Sums of squares for the gap of a qubit chain with a deformed, magnetized cluster state

On an infinite chain with the states |0⟩, |1⟩, Ω has amplitudes ⋯A(s₁)A(s₂)⋯, where
A(0) = [[0,0], [1,1]]
A(1) = [[2/3,−4/3], [0,0]]
In H = Σhᵢ, each h = 2P₁ + 2P₂ + 3P₃ + P₄ acts on 3 adjacent sites. The P's project on the spans of these orthogonal vectors (squared norms in brackets):
P₁: φ₁ = 4|000⟩ + 3|010⟩ (25)
P₂: φ₂ = 2|001⟩ − 3|011⟩ (13)
P₃: φ₃ = 2|100⟩ − 3|110⟩ (13)
P₄: φ₄ = |101⟩ + 3|111⟩ (10)
Bound the bulk gap Δ.

All bounds are rounded outwards (lower ones down, upper ones up). The percentage width comes from the printed bounds, as does the percentage after “at least”, which is rounded down.

The entries of A(s₁)A(s₂)A(s₃) give the 3-site states that occur in Ω:
(1,1): −(4/3)|100⟩ − (8/9)|101⟩ − (8/9)|110⟩ + (8/27)|111⟩
(1,2): −(4/3)|100⟩ + (16/9)|101⟩ − (8/9)|110⟩ − (16/27)|111⟩
(2,1): |000⟩ + (2/3)|001⟩ − (4/3)|010⟩ + (4/9)|011⟩
(2,2): |000⟩ − (4/3)|001⟩ − (4/3)|010⟩ − (8/9)|011⟩
They span 4 of 8 dimensions. Products of length 2 span all 2×2 matrices and 3 sites have exactly 4 zero-energy states. So on any longer stretch those differ only by their end indices, and Ω is the infinite chain's only one.

The transfer map E(X) = ΣA(s)XA(s)ᵀ is [[4,−8,−8,16], [0,0,0,0], [0,0,0,0], [9,9,9,9]]/9 on X₁₁,X₁₂,X₂₁,X₂₂. From x²(9x² − 13x − 12) = 0 its top eigenvalue is λ = (13 + √601)/18, with left eigenvector L = [[1,0.3603], [0.3603,1.640]] and right R = diag(1, 0.9224). The next in modulus is −0.640, so the correlation length is 0.847.

Upper bound. Superpose, with phases zˣ = e^(ikx), the states in which site x has B in place of A, where B(0) = 2e₂₁, B(1) = 3e₁₂ + e₂₂ in matrix units eᵢⱼ. A term of H feels only the copies with B under it, and each φ contributes (from unrounded λ, L and R, here and below):
φ | N = ⟨φ|BAA + zABA + z²AAB⟩ | weight × tr(N†LNR)/‖φ‖²
φ₁ | (−8+12z)e₂₁ + (−8+12z)e₂₂ | 52.452 − 48.417 cos k
φ₂ | (−8/3+(8/3)z)e₂₁ + (16/3−(16/3)z+6z²)e₂₂ | 25.201 − 31.716 cos k + 14.892 cos 2k
φ₃ | (6−2z)e₁₁ + (6−2z)e₁₂ + 2e₂₁ + 2e₂₂ | 24.490 − 11.925 cos k
φ₄ | (2−(16/9)z)e₁₁ + (−4+(32/9)z−4z²)e₁₂ + (2/3)e₂₁ − (4/3)e₂₂ | 5.6259 − 6.3587 cos k + 3.3060 cos 2k
The sum 107.8 − 98.42 cos k + 18.20 cos 2k, over λ³tr(LR) = 22.75, is the energy per site: 9.865 at k = π. Less their component −0.163 along Ω, copies 0,1,2,3 sites apart overlap by 3.48, −2.33, 0.982, −0.302, and the Fourier sum of all overlaps is the squared norm per site, 10.97. So Δ ≤ 0.900. The single mode Σₓe^(ikx)(Oₓ − ⟨O⟩)Ω with O = |0⟩⟨0| and k = π gives 0.941. Optimizing B on 1, 2, 3, 4, 5, 6 sites (4, 8, 16, 32, 64, 128 parameters, 0.1 s) gives Δ ≤ 0.8987, 0.89772, 0.897644, 0.897636, 0.897636, 0.897636 at k = π.

A short certificate, checked exactly, is M = 0.33{h₁,h₂} + 0.67{h₂,h₃} + {h₁,h₃} + ΣᵢΣ_P aᵢ(P) g(P) Pᵢ ≥ 0, where h = Σg(P) P:
P | g | a₁, a₂, a₃ | g − Σa
P₁ | 2 | 0.25, 0.45, 0.43 | 0.87
P₂ | 2 | 0.1, 0.8, 0.23 | 0.87
P₃ | 3 | 0.35, 1.25, 0.53 | 0.87
P₄ | 1 | 0, −0.5, 0.63 | 0.87
The anticommutators have total weight 1 at each distance up to 2, as in H², and farther terms commute and have products ≥ 0. So the translates of M add up to at most H² − 0.87H, and Δ ≥ 0.87.

Lower bounds. Let εₘ be the least nonzero level of m consecutive terms with open ends. Terms more than 2 apart commute, so their products are ≥ 0, and ‖h‖ ≤ 3. Squaring the block and adding its translates, as Knabe did, then gives Δ ≥ (mεₘ − 2² × 3)/(m − 2), which no length below makes positive. More flexibly, a semidefinite program makes Σᵢⱼhᵢhⱼ/(m − |i − j|) − γΣhᵢ/m + Y⊗1 − 1⊗Y ≥ 0 on the block, where Y acts on the excited states of m − 1 terms, within each class of strings that they connect. Over all translates Y cancels and only distant products are missing, so H² ≥ γH and Δ ≥ γ.
m | largest matrix | εₘ ≥ | unknowns in Y | γ | seconds
3 | 8 | 1.174 | 24 | 0.8887 | 0.03
4 | 16 | 1.088 | 112 | 0.8961 | 0.05
5 | 32 | 1.034 | 480 | 0.89735 | 0.2
6 | 64 | 1.001 | 1984 | 0.897591 | 3
7 | 128 | 0.9777 | – | not run | 0.04
8 | 256 | 0.9618 | – | not run | 0.2

What mattered at m = 6. Each version of that inequality is limited by a worst block state (uncertified), whose products at distance 0, 1, … add up to about the best γ, in units of its energy. With Y = 0 it has 7, 17, 27, 25, 18, 6% of its energy on successive terms, whereas Y forces equal shares.
version | % of its energy in the leading parts of h | products by distance | γ
Y = 0 | P₁: 45, P₂: 31, P₃: 18, P₄: 6 | 2.122, −1.373, 0.037, 0.001, 0.0001, ≈0 | 0.787
no products beyond distance 2 | P₁: 45, P₂: 31, P₃: 17, P₄: 7 | 2.106, −1.243, 0.033 | 0.8952
full | P₁: 45, P₂: 31, P₃: 17, P₄: 7 | 2.110, −1.245, 0.032, 0.001, 0.0001, ≈0 | 0.897591
The best trial state puts 45, 31, 17, 7% of its energy in P₁, P₂, P₃, P₄.

So 0.897591 ≤ Δ ≤ 0.897636, a width of 0.0050% of the upper bound. The level ε₈ exceeds Δ by at least 7.1%. A ring of 14 sites has gap 0.897635 (uncertified).